The third electron miniband of a nonpolar ZnO/MgZnO superlattice with five layers in 8 nm

At zero in-plane momentum, an electron's envelope u(z) has H = −(d/dz) p (d/dz) + V, with p = (38.1/m) meV nm² for a relative mass m. These model layers repeat without end:

layer | material | d (nm) | V (meV) | m
1 | Mg0.3Zn0.7O | 0.5 | 420 | 0.3
2 | ZnO | 2.5 | 0 | 0.24
3 | Mg0.3Zn0.7O | 1 | 420 | 0.3
4 | ZnO | 2.5 | 0 | 0.24
5 | Mg0.1Zn0.9O | 1.5 | 140 | 0.26

Enclose miniband 3 for all Bloch vectors, in meV.

All bounds are rounded outwards (lower ones down, upper ones up). Widths, gaps and percentages come from the printed bounds.

A free (Neumann) cut lets u jump, so it can only lower the levels. A hard (Dirichlet) one forces u = 0, and can only raise them. Neither leaves any dependence on the Bloch vector. Cutting all five interfaces leaves boxes with levels V + p(jπ/d)², from j = 0 if free and j = 1 if hard. Here p ≈ 127.0, 158.75, 127.0, 158.75, 146.54 and pπ²/d² ≈ 5014, 250.7, 1253, 250.7, 642.8. Rounded outwards, the free levels start 0, 0, 140, 250 and the hard ones 251, 251, 783, 1003.

Cutting through the middles of layers 1 and 3 leaves two wells.

between layers | lowest free levels ≥ | lowest hard levels ≤
1 and 3 | 67.3, 309.6 | 145.4, 584.8
3 and 1 | 71.2, 230.0, 422.9 | 93.6, 335.8, 655.7

Sorted, these put miniband 3 in [230.0, 335.8] and miniband 4 above 309.6, which doesn't separate them.

Each level is certified by a count. A layer's solution with end values u and w gives ⟨H − E⟩ = a(u² + w²) − 2buw, where q = √(|E − V|/p), a = pq cot qd and b = pq/sin qd (hyperbolic if E < V). Adding these forms gives an exact Schur complement, a cyclic matrix in which neighbouring interfaces couple by −b (the last by +b if u is antiperiodic). So the levels below E number Σ ⌊qd/π⌋, over layers with E > V, plus that matrix's negative pivots (Wittrick–Williams).

By Floquet theory the bottom of miniband 3 is the third periodic level. At E = 252.6, with p and q unrounded in the later columns:

layer | E − V | q | qd | a | b
1 | −167.4 | 1.1481 | 0.574 | 281.31 | 240.57
2 | 252.6 | 1.2614 | 3.154 | 16745.32 | −16746.51
3 | −167.4 | 1.1481 | 1.148 | 178.44 | 102.87
4 | 252.6 | 1.2614 | 3.154 | 16745.32 | −16746.51
5 | 112.6 | 0.8766 | 1.315 | 33.61 | 132.78

From the interface before layer 1, the diagonal is 314.92, 17026.63, 16923.76, 16923.76, 16778.93 and the corner entry −132.78. These rounded entries have pivots 315, 16843, 273, 16885, 0.48, of the same signs as the exact ones, so the count is 2 + 0 = 2 and the bottom is above 252.6.

The top of miniband 3 is the third antiperiodic level. At E = 291.3:

layer | E − V | q | qd | a | b
1 | −128.7 | 1.0067 | 0.503 | 275.096 | 243.584
2 | 291.3 | 1.3546 | 3.387 | 860.371 | −886.838
3 | −128.7 | 1.0067 | 1.007 | 167.256 | 107.841
4 | 291.3 | 1.3546 | 3.387 | 860.371 | −886.838
5 | 151.3 | 1.0161 | 1.524 | 6.947 | 149.062

From the interface before layer 1, the diagonal is 282.043, 1135.467, 1027.627, 1027.627, 867.318 and the corner entry 149.062. These rounded entries have pivots 282, 925, 177, 962, −0.26, of the same signs as the exact ones, so the count is 2 + 1 = 3 and the top is below 291.3.

Bisecting on the same count gives the levels for each choice of cut:

cut at | bottom ≥ | top ≤ | excess over the last row's width | time
every interface | 140 | 783 | 1567% | –
every barrier | 230.0 | 335.8 | 174% | 0.3 s
middle of layer 1 only | 241.5 | 304.9 | 64% | 67 ms on average
middle of layer 2 only | 113 | 359 | 538% | –
middle of layer 3 only | 250.4 | 295.8 | 18% | –
middle of layer 4 only | 119 | 346 | 489% | –
middle of layer 5 only | 252 | 357 | 172% | –
no cut | 252.68 | 291.25 | – | 72 ms

The free cut in layer 1 loses about 11 at the bottom. Adding γu² just after it and subtracting γu² just before it changes nothing in the uncut crystal, but makes the bound 249.75 at γ = −37, 252.68 at γ = −74 and 236.05 at γ = −150 meV nm. These γ are chosen from the uncut crystal's edge state, as about half, once and twice its p(du/dz)/u ≈ −73.8 there.

With no cut, the bottom is also at most 252.69 and the top at least 291.24, so the width lies in [38.55, 38.57]. Miniband 2 ends in [112.70, 112.71], so the gap below lies in [139.97, 139.99]. Miniband 4 starts in [359.10, 359.11], so the gap above lies in [67.85, 67.87].